Two-sided bounds on the three lowest D levels of charges −3, −1, +4 with masses 1, 1, ∞

Particles 1, 2 and 3 have charges −3, −1, +4 and masses 1, 1, ∞, and move in continuous space. With ħ = 1,
H = p₁²/2 + p₂²/2 − 12/r₁ − 4/r₂ + 3/r₁₂,
where r₁ and r₂ are measured from particle 3.
The D sector has L = 2 and even parity. Its continuum starts at E∞ = −72, the 1s energy of the pair (1, 3). Enclose its lowest levels E₁ ≤ E₂ ≤ E₃, relative to the binding energies Bₖ = E∞ − Eₖ.

Bounds and the final ranges are rounded outwards (lower ends down, upper ends up). Gaps, shortfalls and percentages come from the printed numbers, unless stated otherwise.

Dropping the repulsion. Removing the positive term 3/r₁₂ lowers every level and leaves the hydrogenic energies −72/n₁² − 8/n₂², of which those with both particles above 1s lie in the continuum. So E₁ ≥ −72.888889 (1s3d), E₂ ≥ −72.500000 (1s4d), E₃ ≥ −72.320000 (1s5d) and E₄ ≥ −72.222223 (1s6d). Particle 1's orbital is named first. The radial functions begin 1s ∝ exp(−12r₁), 3d ∝ r₂² exp(−(4/3)r₂), 4d ∝ r₂²(1 − (1/3)r₂) exp(−r₂), 5d ∝ r₂²(1 − (8/15)r₂ + 0.0610r₂²) exp(−0.8r₂) and 6d ∝ r₂²(1 − (2/3)r₂ + (8/63)r₂² − 0.00705r₂³) exp(−(2/3)r₂).

Bazley's projection. Part of the repulsion can be put back: summed over the lowest j of these states, Cauchy–Schwarz gives 1/r₁₂ ≥ Σ |m⟩(D⁻¹)ₘₙ⟨n| with Dₘₙ = ⟨m|r₁₂|n⟩. For 1s3d, 1s4d, 1s5d and 1s6d,
D ≈ [2.63, −0.845, −0.331, −0.194; −0.845, 5.25, −1.54, −0.607; −0.331, −1.54, 8.63, −2.38; −0.194, −0.607, −2.38, 12.8],
3D⁻¹ ≈ [1.23, 0.234, 0.103, 0.0488; 0.234, 0.658, 0.143, 0.0614; 0.103, 0.143, 0.400, 0.0827; 0.0488, 0.0614, 0.0827, 0.253],
whose diagonal keeps 92%, 88%, 83% and 76% of their mean repulsions 1.33, 0.750, 0.480 and 0.333. Adding such a matrix, unrounded, to the j energies and diagonalizing gives the bounds below, for some of the j tried. States left out keep their energies, and are named in brackets where they set a bound.
j | up to | E₁ ≥ | E₂ ≥ | E₃ ≥ | E₄ ≥
1 | 1s3d | −72.500000 (1s4d) | −72.320000 (1s5d) | −72.222223 (1s6d) | −72.163266 (1s7d)
2 | 1s4d | −72.320000 (1s5d) | −72.222223 (1s6d) | −72.163266 (1s7d) | −72.125000 (1s8d)
3 | 1s5d | −72.222223 (1s6d) | −72.163266 (1s7d) | −72.125000 (1s8d) | −72.098766 (1s9d)
4 | 1s6d | −72.163266 (1s7d) | −72.125000 (1s8d) | −72.098766 (1s9d) | −72.080000 (1s10d)
5 | 1s7d | −72.125000 (1s8d) | −72.098766 (1s9d) | −72.080000 (1s10d) | −72.066116 (1s11d)
13 | 1s15d | −72.055609 | −72.031273 | −72.031250 (1s16d) | −72.027682 (1s17d)
17 | 1s19d | −72.055609 | −72.031273 | −72.020012 | −72.020000 (1s20d)
18 | 1s20d | −72.055609 | −72.031273 | −72.020012 | −72.018141 (1s21d)
19 | 1s21d | −72.055609 | −72.031273 | −72.020012 | −72.016529 (1s22d)
20 | 1s22d | −72.055609 | −72.031273 | −72.020012 | −72.015123 (1s23d)
21 | 1s23d | −72.055609 | −72.031273 | −72.020012 | −72.013896
22 | 1s24d | −72.055609 | −72.031273 | −72.020012 | −72.013896

Temple and Lehmann. Take the bound on E₄, rounded down, as ρ = −72.0139. No level lies between E₃ and ρ, so (H − E₃)(H + 72.0139) ≥ 0. Any ψ with ⟨H⟩ < −72.0139 and variance σ² then gives E₃ ≥ ⟨H⟩ − σ²/(−72.0139 − ⟨H⟩). Temple's bound uses the third Rayleigh–Ritz function, and Lehmann's the function that maximizes the right-hand side, among
ψ = [w₂²P(Ω) + w₁w₂P(Ω − 2) + w₁²P(Ω − 4)] exp(−12r₁ − 0.18r₂) + [w₂²P(Ω − 1) + w₁w₂P(Ω − 2)] exp(−9.2r₁ − 9.2r₂),
where wⱼ = xⱼ + iyⱼ, and each P(n) is any polynomial of degree n in r₁, r₂, r₁₂ (absent for n < 0). For φ = w₂² exp(−12r₁ − 0.18r₂), with θᵢ the angle at particle i,
Hφ/φ ≈ −72.0162 − 3.46/r₂ + 3/r₁₂,
[H, r₁₂]φ/φ ≈ −4/r₁₂ + 12 cos θ₁ + 0.18 cos θ₂ + 2w₁/(w₂r₁₂),
so a factor 1 + 1.5r₁₂ cancels φ's pole at r₁₂ = 0. The table gives the Ritz upper bound, that function's variance, the two lower bounds, and the gap from Lehmann to Ritz.
Ω | terms | Ritz | σ² | Temple | Lehmann | gap/B₃ | seconds
1 | 5 | −29.186 | 1940 | – | – | – | 0.01
2 | 16 | −72.0195 | 8.49e-6 | −72.0211 | −72.0208 | 0.065 | 0.04
3 | 38 | −72.01997 | 7.12e-6 | −72.0212 | −72.02067 | 0.035 | 0.09
4 | 76 | −72.019999 | 5.96e-6 | −72.02098 | −72.020041 | 0.0021 | 0.3
5 | 135 | −72.020000 | 4.55e-6 | −72.02075 | −72.020019 | 9.5e-4 | 0.9
6 | 220 | −72.020000 | 3.29e-6 | −72.02054 | −72.020018 | 9.0e-4 | 3
Up to Ω = 1 the Ritz value exceeds −72.0139, so no lower bound is given. Interval arithmetic certifies −72.020018 ≤ E₃ ≤ −72.020000, and the upper bound gives the scale B₃ ≈ 0.02000.

A certificate of 10 terms:
ψ = (1 − 0.113r₂ + 0.000166r₁₂ + 0.00166r₂² − 0.0000167r₂r₁₂ + 0.000049r₂³ + 0.000000188r₂r₁₂²) w₂² exp(−12r₁ − 0.18r₂) + (−0.000514 + 0.0000309r₁₂) w₁w₂ exp(−12r₁ − 0.18r₂) + (3.48r₂r₁₂) w₂² exp(−9.2r₁ − 9.2r₂)
has ⟨H⟩ ≈ −72.019250 and σ² ≈ 7.65e-6. Subtracting 7.65e-6/0.00535 gives E₃ ≥ −72.02068, which is 0.034 B₃ short of the upper bound. Refitting without each term in turn, with unrounded coefficients, multiplies the shortfall by 1.4, 1.2, 1.0, 1.0, 1.0, 1.1, 1.0, 1.0, 1.0, 1.0. With so few terms the bound is still weaker than Bazley's −72.020012.

What mattered for E₃. With the space at Ω = 4 restricted in one way at a time, the unrounded bounds lie this far from the unrounded Ritz value at Ω = 6, in units of B₃:
restriction | terms | Ritz above | Lehmann below
full space | 76 | 3.1e-5 | 0.0020
without exp(−9.2r₁ − 9.2r₂) | 46 | 3.1e-5 | 0.0020
no r₁₂ in P | 38 | 3.2e-5 | 0.0024
even powers of r₁₂ in P | 50 | 3.1e-5 | 0.0022
P linear in r₁₂ | 60 | 3.1e-5 | 0.0020
P quadratic in r₁₂ | 71 | 3.1e-5 | 0.0020
only the factor w₂² | 55 | 3.1e-5 | 0.0020
exact cusps for each factor and exponential | 52 | 0.081 | 0.0027

Level 2. The lower bound on E₃, rounded down, now serves as ρ = −72.0201, with
ψ = [w₂²P(Ω) + w₁w₂P(Ω − 2) + w₁²P(Ω − 4)] exp(−12r₁ − 0.23r₂) + [w₂²P(Ω − 1) + w₁w₂P(Ω − 2)] exp(−9.2r₁ − 9.2r₂). Its first term has Hφ/φ ≈ −72.026 − 3.31/r₂ + 3/r₁₂.
Ω | terms | Ritz | σ² | Temple | Lehmann | gap/B₂ | seconds
1 | 5 | −72.0309 | 1.624e-5 | −72.0325 | −72.0324 | 0.048 | 0.01
2 | 16 | −72.03124 | 1.34e-5 | −72.0325 | −72.03215 | 0.029 | 0.05
3 | 38 | −72.03125 | 1.02e-5 | −72.03217 | −72.03153 | 0.0090 | 0.1
4 | 76 | −72.03125 | 7.17e-6 | −72.03190 | −72.03140 | 0.0048 | 0.3
5 | 135 | −72.03125 | 4.84e-6 | −72.03169 | −72.03137 | 0.0038 | 0.9
6 | 220 | −72.03125 | 3.15e-6 | −72.03154 | −72.03136 | 0.0035 | 3
So −72.03136 ≤ E₂ ≤ −72.03125, and the upper bound gives the scale B₂ ≈ 0.03125.

A certificate of 9 terms:
ψ = (1 − 0.134r₂ + 0.0000185r₁₂ + 0.0117r₂² − 0.00226r₁r₂ + 0.00226r₁r₁₂ − 0.000502r₂³ + 0.000141r₁r₂² − 0.000141r₁r₂r₁₂) w₂² exp(−12r₁ − 0.23r₂)
has ⟨H⟩ ≈ −72.026423 and σ² ≈ 3.25e-5. Subtracting 3.25e-5/0.006323 gives E₂ ≥ −72.03157, which is 0.010 B₂ short of the upper bound. Refitted without each term in turn, the shortfall grows by factors of 1.4, 1.6, 1.0, 2.3, 1.1, 1.1, 2.9, 1.1, 1.1. With so few terms the bound is still weaker than Bazley's −72.031273.

Lehmann's bound on E₂ at Ω = 4, with other proved values of ρ, each rounded down, and its shortfall from the upper bound −72.03125:
level that ρ bounds, and how | ρ | E₂ ≥ | shortfall/B₂
E₃, Bazley, j = 13 | −72.03125 | −72.056 | 0.79
E₃, as above | −72.0201 | −72.03140 | 0.0048

Level 1. The lower bound on E₂, rounded down, now serves as ρ = −72.0314, with
ψ = [w₂²P(Ω) + w₁w₂P(Ω − 2) + w₁²P(Ω − 4)] exp(−12r₁ − 0.52r₂) + [w₂²P(Ω − 1) + w₁w₂P(Ω − 2)] exp(−9.2r₁ − 9.2r₂). Its first term has Hφ/φ ≈ −72.1352 − 2.44/r₂ + 3/r₁₂.
Ω | terms | Ritz | σ² | Temple | Lehmann | gap/B₁ | seconds
0 | 1 | −72.03813 | 0.00209 | −72.35 | −72.35 | 5.6 | 0.01
1 | 5 | −72.05277 | 3.98e-4 | −72.072 | −72.0621 | 0.17 | 0.01
2 | 16 | −72.05509 | 1.15e-4 | −72.0600 | −72.0563 | 0.022 | 0.04
3 | 38 | −72.05549 | 3.54e-5 | −72.0570 | −72.05573 | 0.0043 | 0.1
4 | 76 | −72.055548 | 1.11e-5 | −72.05601 | −72.055617 | 0.0012 | 0.2
5 | 135 | −72.055555 | 2.33e-6 | −72.055652 | −72.055579 | 4.3e-4 | 0.6
6 | 220 | −72.0555560 | 5.45e-7 | −72.055579 | −72.0555641 | 1.5e-4 | 2
At Ω = 2, by the unrounded values, Lehmann gives up about 4.2e-4 in ⟨H⟩ to cut σ² from 1.15e-4 to 3.73e-5. So −72.0555641 ≤ E₁ ≤ −72.0555560, and the upper bound gives the scale B₁ ≈ 0.05556.

A certificate of 8 terms:
ψ = (1 + 0.27r₂ + 0.01r₁₂ − 0.013r₁r₂ + 0.013r₁r₁₂ − 0.00095r₁₂² + 0.0032r₂³ + 0.000031r₁₂³) w₂² exp(−12r₁ − 0.52r₂)
has ⟨H⟩ ≈ −72.055385 and σ² ≈ 1.01e-5. Subtracting 1.01e-5/0.023985 gives E₁ ≥ −72.05581, which is 0.0046 B₁ short of the upper bound. Refitted without each term in turn, the shortfall grows by factors of 21, 15, 2.0, 2.2, 2.2, 1.5, 23, 1.3. With so few terms the bound is still weaker than Bazley's −72.055609.

Uncertified moments of three trial functions for E₁, where a cusp is the mean logarithmic slope of ψ at contact:
function | Ritz, Ω = 2 | Lehmann, Ω = 2 | Ritz, Ω = 6
⟨r₁⟩ | 0.1250 | 0.1250 | 0.1250
⟨r₂⟩ | 9.892 | 9.303 | 10.50
⟨r₁₂⟩ | 9.893 | 9.304 | 10.50
⟨1/r₁₂⟩ | 0.1155 | 0.1227 | 0.1111
cusp in r₁ (Kato's value: −12) | −12.00 | −12.00 | −12.00

What follows. Far out, particle 2 feels −1/r, so B = 0.5/ν² defines an effective quantum number ν. For E₂ and E₃ Lehmann's bound is not the best one, and the better one is used for Bₖ. The last 3 columns show how far each lower bound falls short of the best upper one, divided by that level's scale.
k | Bₖ | ν | no repulsion | Bazley | Lehmann
1 | 0.0555560 to 0.0555641 | 2.9997 to 3.0000 | 15 | 9.5e-4 | 1.5e-4
2 | 0.031250 to 0.031273 | 3.998 to 4.000 | 15 | 7.4e-4 | 0.0035
3 | 0.020000 to 0.020012 | 4.998 to 5.000 | 15 | 6.0e-4 | 9.0e-4